Ground state of 29 particles with the Coulomb repulsion 1/r in a hard-walled disc

29 identical classical particles are confined to the disc ρ ≤ 1 in 2 dimensions. Each of the 406 pairs adds v = 1/r, with r the straight-line distance. Enclose the lowest energy E₀ over all configurations.

Bounds, including the cost of any other n, are rounded outwards (lower ones down, upper ones up). Gaps come from the printed bounds.

The tangent in r² at r = 1.44 gives v ≥ 1.0416 − 0.16745r² (rounded outwards). All points lie in a ball of squared radius 1, so Σ_pairs r² ≤ 841, and E₀ ≥ 282. A regular 29-gon at ρ = 1 has the distances 0.216, 0.43, 0.639, 0.84, 1.031, 1.21, 1.375, 1.524, 1.655, 1.767, 1.858, 1.927, 1.974, 1.997. Unrounded, they give v = 4.62, 2.33, 1.57, 1.19, 0.970, 0.826, 0.727, 0.656, 0.604, 0.566, 0.538, 0.519, 0.507, 0.501, so E₀ ≤ 467.6.

The best of 600 numerical descents (no symmetry), with its particles grouped by ρ, and with distances and energies from the unrounded positions:
particles | ρ | azimuths φ (°) | nearest r | Σv within
6 | 0.489 | 13 73 133 193 253 313 | 0.489 | 22.411
23 | 1 | 0 16 31 47 63 78 94 110 125 141 157 172 188 204 219 235 250 266 282 297 313 329 344 | 0.272 | 274.544
Pairs between rows add 147.593. The total, verified and rounded up, gives E₀ ≤ 444.548.

Let K(x, x′) = Σ_m K_m(ρ, ρ′) cos m(φ − φ′). If each K_m is a positive semidefinite form in a few functions of ρ, then Σ_ij K, with i = j included, is a sum of squares. Subtracting it and sharing the one-body terms among the pairs gives E₀ ≥ 406 min [v − 2K(x, x′) + W(x) + W(x′)] with W = −K(x, x)/28. With functions adapted to the trial configuration above, a semidefinite program picks K at sampled positions, and the minimum is then bounded rigorously on small cells that cover all positions. Its dual, the relaxed optimum, is a pair distribution that no configuration need have. The table gives its (uncertified) particle count and mean ρ in zones cut midway between the rows above. Gaps are relative to 29a|v′(a)| = 107, with a = 0.272 the median nearest distance.
functions for m = 0, 1, … | relaxed optimum | lower bound | gap | seconds
4 2 2 1 1 | 0.01 at 0.39, 28.99 at 1 | 379.5 | 61% | 5.1
5 3 3 2 2 1 1 1 1 | 3.25 at 0.39, 25.75 at 1 | 424.0 | 19% | 5.8
6 5 4 4 3 3 3 2 2 1 1 1 1 | 4.66 at 0.44, 24.34 at 1 | 438.97 | 5.2% | 6.9
8 7 6 6 5 5 5 4 4 3 3 3 2 2 1 1 1 1 1 1 | 5.92 at 0.49, 23.08 at 1 | 444.345 | 0.19% | 14
11 9 9 8 8 7 7 7 6 6 5 5 5 4 4 3 3 3 2 2 2 1 1 1 1 1 1 | 6 at 0.49, 23 at 1 | 444.449 | 0.093% | 13

A harmonic costs nothing on a thin ring where its own sum vanishes. On the trial's largest row, the unrounded angles give Σ_ij cos m(φ − φ′) = 0, 0, 0, 0, 2×10⁻⁹, 0.004, 0, 0, 0, 0, 6×10⁻⁶, 4×10⁻⁶, 0, 0 for m = 1 to 14. Most of the best kernel's gap of 0.099 is lost in passing from sampled positions to whole cells.

The number n of particles with ρ < 0.75 is 6 in the trial and 6 in the best kernel's relaxed optimum. Once n is fixed, pairs with two, one or no particles there can have separate minima. For n = 6 a new kernel gives 15 × 1.0368701 + 138 × 1.1082354 + 253 × 1.0907649 ≥ 444.453. One more kernel is made for n = 0 to 5 together and one for n = 7 to 29 together (65 s in all), and each n takes the best bound from any kernel, the earlier ones included:
n | E, at least
0 to 3 | 446.689
4 | 445.917
5 | 444.926
6 | 444.453
7 | 444.677
8 | 445.289
9 to 29 | 445.936
Every ground state thus has n = 6, and any other n costs at least 0.12 more. In all, 444.453 ≤ E₀ ≤ 444.548, a gap of 0.089% against the tangent's 152%.